Two equal rooms joined by two doors

The hard box 0 < x < 24, 0 < y < 9 has a thin hard wall at x = 12, open for 0 < y < 3 and 4 < y < 5. Bound the lowest levels of the continuum −∇².

Bounds, including those on the lowest level's shift, are rounded outwards (lower ones down, upper ones up). Gaps and the shift come from the printed numbers.

Without the wall, the first levels are 73π²/5184 = 0.1390 and 25π²/1296 = 0.1903859. With the doors shut, the first is 25π²/1296 = 0.1903859. At energy E, the mode sin qy with q = mπ/9 has κ = √(q² − E), and with unit value at the wall and zero at both ends, its slope drops there by D = 2κ coth 12κ.

Weinstein's method lowers the levels by relaxing ψ = 0 on the wall to the single condition ∫gψ dy = 0. Take g = 11 on (3, 3.25), 5 on (3.25, 3.75), 10 on (3.75, 4), 12 on (5, 5.25) and 2 on (5.25, 9), so that G = ∫g sin qy dy = [11 cos(3q) − 6 cos(13q/4) + 5 cos(15q/4) − 10 cos(4q) + 12 cos(5q) − 10 cos(21q/4) − 2 cos(9q)]/q. At E = 0.185:

m | κ | D | G | G²/D ≤
1 | 0.251303i | −3.969 | 14.399 | −52.23
2 | 0.5499 | 1.100 | −1.708 | 2.66
3 | 0.9548 | 1.910 | −2.684 | 3.78
4 | 1.3284 | 2.657 | −5.318 | 10.65
5 | 1.6915 | 3.383 | 0.127 | 0.01
6 | 2.050 | 4.100 | 1.339 | 0.44
7 | 2.4053 | 4.811 | 5.814 | 7.03
8 | 2.759 | 5.518 | 0.353 | 0.03
9 | 3.112 | 6.224 | −5.141 | 4.25
10 | 3.464 | 6.928 | −3.8775 | 2.18

The later terms add at most 12.71, for a total of at most −8.49. A negative total means that the constraint removes the one level below E, so λ₁ ≥ 0.185. From above, let ψ solve −∇²ψ = Eψ in each room. Across the doors it is piecewise linear, with 0 at the ends and 6 at 1.5, 6 at 2.5 and 5 at 4.5. Its transform is F = [4 sin(3q/2) + 12 sin(5q/2) − 12 sin(3q) − 10 sin(4q) + 20 sin(9q/2) − 10 sin(5q)]/q². At E = 0.188:

m | κ | D | F | F²D ≤
1 | 0.2572023i | −9.3154 | 9.0611 | −764.8
2 | 0.5472 | 1.094 | 10.032 | 110.2
3 | 0.9532 | 1.906 | 6.676 | 85.0
4 | 1.327 | 2.654 | 5.002 | 66.5
5 | 1.6906 | 3.381 | 2.712 | 24.9
6 | 2.049 | 4.098 | −2.3692 | 23.1
7 | 2.4047 | 4.809 | −4.629 | 103.1
8 | 2.7587 | 5.517 | −0.788 | 3.5
9 | 3.1115 | 6.223 | 2.837 | 50.1
10 | 3.4636 | 6.927 | 1.202 | 10.1

The later terms add at most 125.2, for a total of at most −163.1. This has the sign of ∫|∇ψ|² − Eψ², so λ₁ ≤ 0.188. With several functions of each kind the sums become matrices, whose negative eigenvalues count the levels. The first row below starts afresh, with a constant g on each piece of wall and a single hat function in each door, and later rows subdivide these, most finely near the wall's tips. Levels that the first row already fixes to within 0.05% are left out.

functions g, ψ | λ₁ | λ₃ | λ₅ | λ₁'s gap/shift | time
2, 2 | 0.1846 to 0.1881 | 0.371 to 0.386 | 0.5462 to 0.5504 | 97% | 90 ms
8, 6 | 0.18649 to 0.18708 | 0.3788 to 0.3814 | 0.5473 to 0.5484 | 16% | 0.1 s
16, 14 | 0.18671 to 0.18686 | 0.3797 to 0.3804 | 0.5477 to 0.5480 | 4.2% | 0.2 s
33, 32 | 0.186779 to 0.186792 | 0.3800 to 0.3801 | 0.5478 to 0.5479 | 0.36% | 0.4 s

The shift of λ₁ from the shut room is 0.003593 to 0.003607, and the table divides by the first. This shift is also the splitting from the lowest odd state, since that ignores the doors.